A quadrilateral in the magnetic field B = 2.5

The vertices are (0, 0), (3, 0), (3, 3) and (0, 2). Bound the lowest eigenvalue λ₁ of the continuum (−i∇ − A)², with curl A = B and hard walls.

Bounds, including that on |A|, are rounded outwards (lower ones down, upper ones up). Percentages come from the printed bounds.

The flux is 2.5×7.5/2π = 2.98 quanta. Take A = B(−0.5y + 0.7, 0.5x − 0.8).

corner | A/B | squared
(0, 0) | (0.7, −0.8) | 1.13
(3, 0) | (0.7, 0.7) | 0.98
(3, 3) | (−0.8, 0.7) | 1.13
(0, 2) | (−0.3, −0.8) | 0.73

So |A| ≤ 1.07B, and by the triangle inequality no √λₙ moves faster than 1.07 per unit of B. If the bound so carried for level n exceeds Ritz value n − 1, Lehmann–Goerisch restores tight lower bounds below n. Each step thus spends at least one level. At B = 0, where Lehmann–Goerisch starts the chain from Liu's bound on a higher level, 2.7298 ≤ λ₁ ≤ 2.7299. Each row carries one bound to the next field, checks it against the Ritz value below it, and encloses λ₁ there.

at the old B | new B | carried bound | Ritz | λ₁
λ₂₁ ≥ 43.50 | 0.02 | (√43.50 − 0.0214)² ≥ 43.21 | λ₂₀ ≤ 41.34 | 2.729 to 2.730
λ₂₀ ≥ 40.97 | 0.04 | (√40.97 − 0.0214)² ≥ 40.69 | λ₁₉ ≤ 39.72 | 2.730 to 2.731
λ₁₉ ≥ 39.06 | 0.06 | (√39.06 − 0.0214)² ≥ 38.79 | λ₁₈ ≤ 38.20 | 2.730 to 2.731
λ₁₈ ≥ 37.60 | 0.08 | (√37.60 − 0.0214)² ≥ 37.33 | λ₁₇ ≤ 36.60 | 2.730 to 2.731
λ₁₇ ≥ 36.30 | 0.16 | (√36.30 − 0.0856)² ≥ 35.27 | λ₁₆ ≤ 34.64 | 2.732 to 2.733
λ₁₆ ≥ 34.31 | 0.34 | (√34.31 − 0.1926)² ≥ 32.09 | λ₁₅ ≤ 31.55 | 2.743 to 2.744
λ₁₅ ≥ 31.36 | 0.4 | (√31.36 − 0.0642)² ≥ 30.64 | λ₁₄ ≤ 30.19 | 2.748 to 2.749
λ₁₄ ≥ 30.01 | 0.44 | (√30.01 − 0.0428)² ≥ 29.54 | λ₁₃ ≤ 29.18 | 2.752 to 2.753
λ₁₃ ≥ 28.96 | 0.66 | (√28.96 − 0.2354)² ≥ 26.48 | λ₁₂ ≤ 26.30 | 2.779 to 2.780
λ₁₂ ≥ 26.12 | 0.76 | (√26.12 − 0.107)² ≥ 25.03 | λ₁₁ ≤ 24.73 | 2.796 to 2.797
λ₁₁ ≥ 24.64 | 1.02 | (√24.64 − 0.2782)² ≥ 21.95 | λ₁₀ ≤ 21.81 | 2.849 to 2.850
λ₁₀ ≥ 21.67 | 1.08 | (√21.67 − 0.0642)² ≥ 21.07 | λ₉ ≤ 20.95 | 2.863 to 2.864
λ₉ ≥ 20.86 | 1.26 | (√20.86 − 0.1926)² ≥ 19.13 | λ₈ ≤ 18.93 | 2.911 to 2.912
λ₈ ≥ 18.88 | 1.54 | (√18.88 − 0.2996)² ≥ 16.36 | λ₇ ≤ 16.25 | 2.999 to 3.000
λ₇ ≥ 16.23 | 1.76 | (√16.23 − 0.2354)² ≥ 14.38 | λ₆ ≤ 14.33 | 3.080 to 3.081
λ₆ ≥ 14.27 | 1.96 | (√14.27 − 0.214)² ≥ 12.69 | λ₅ ≤ 12.55 | 3.162 to 3.163
λ₅ ≥ 12.53 | 2.28 | (√12.53 − 0.3424)² ≥ 10.22 | λ₄ ≤ 10.10 | 3.310 to 3.311
λ₄ ≥ 10.09 | 2.5 | (√10.09 − 0.2354)² ≥ 8.649 | λ₃ ≤ 8.112 | 3.42334 to 3.42335

After 18 steps with 461 quintic functions (5.2 s), 3.42334 ≤ λ₁ ≤ 3.42335, a width of 0.0014% of the magnetic shift, which is about 3.42335 − 2.7298 = 0.69355. Also 5.334 ≤ λ₂ ≤ 5.335 and 8.110 ≤ λ₃ ≤ 8.112. The Landau bound λ₁ ≥ B reaches 73% of λ₁, and the diamagnetic bound, which is the field-free 2.7298, reaches 80%. Uncertified, the field-free state has the position covariance C ≈ [0.288, 0.029; 0.029, 0.208], so its shift B² det C/tr C ≈ 0.744 in the best linear gauge is 1.07 times the true one.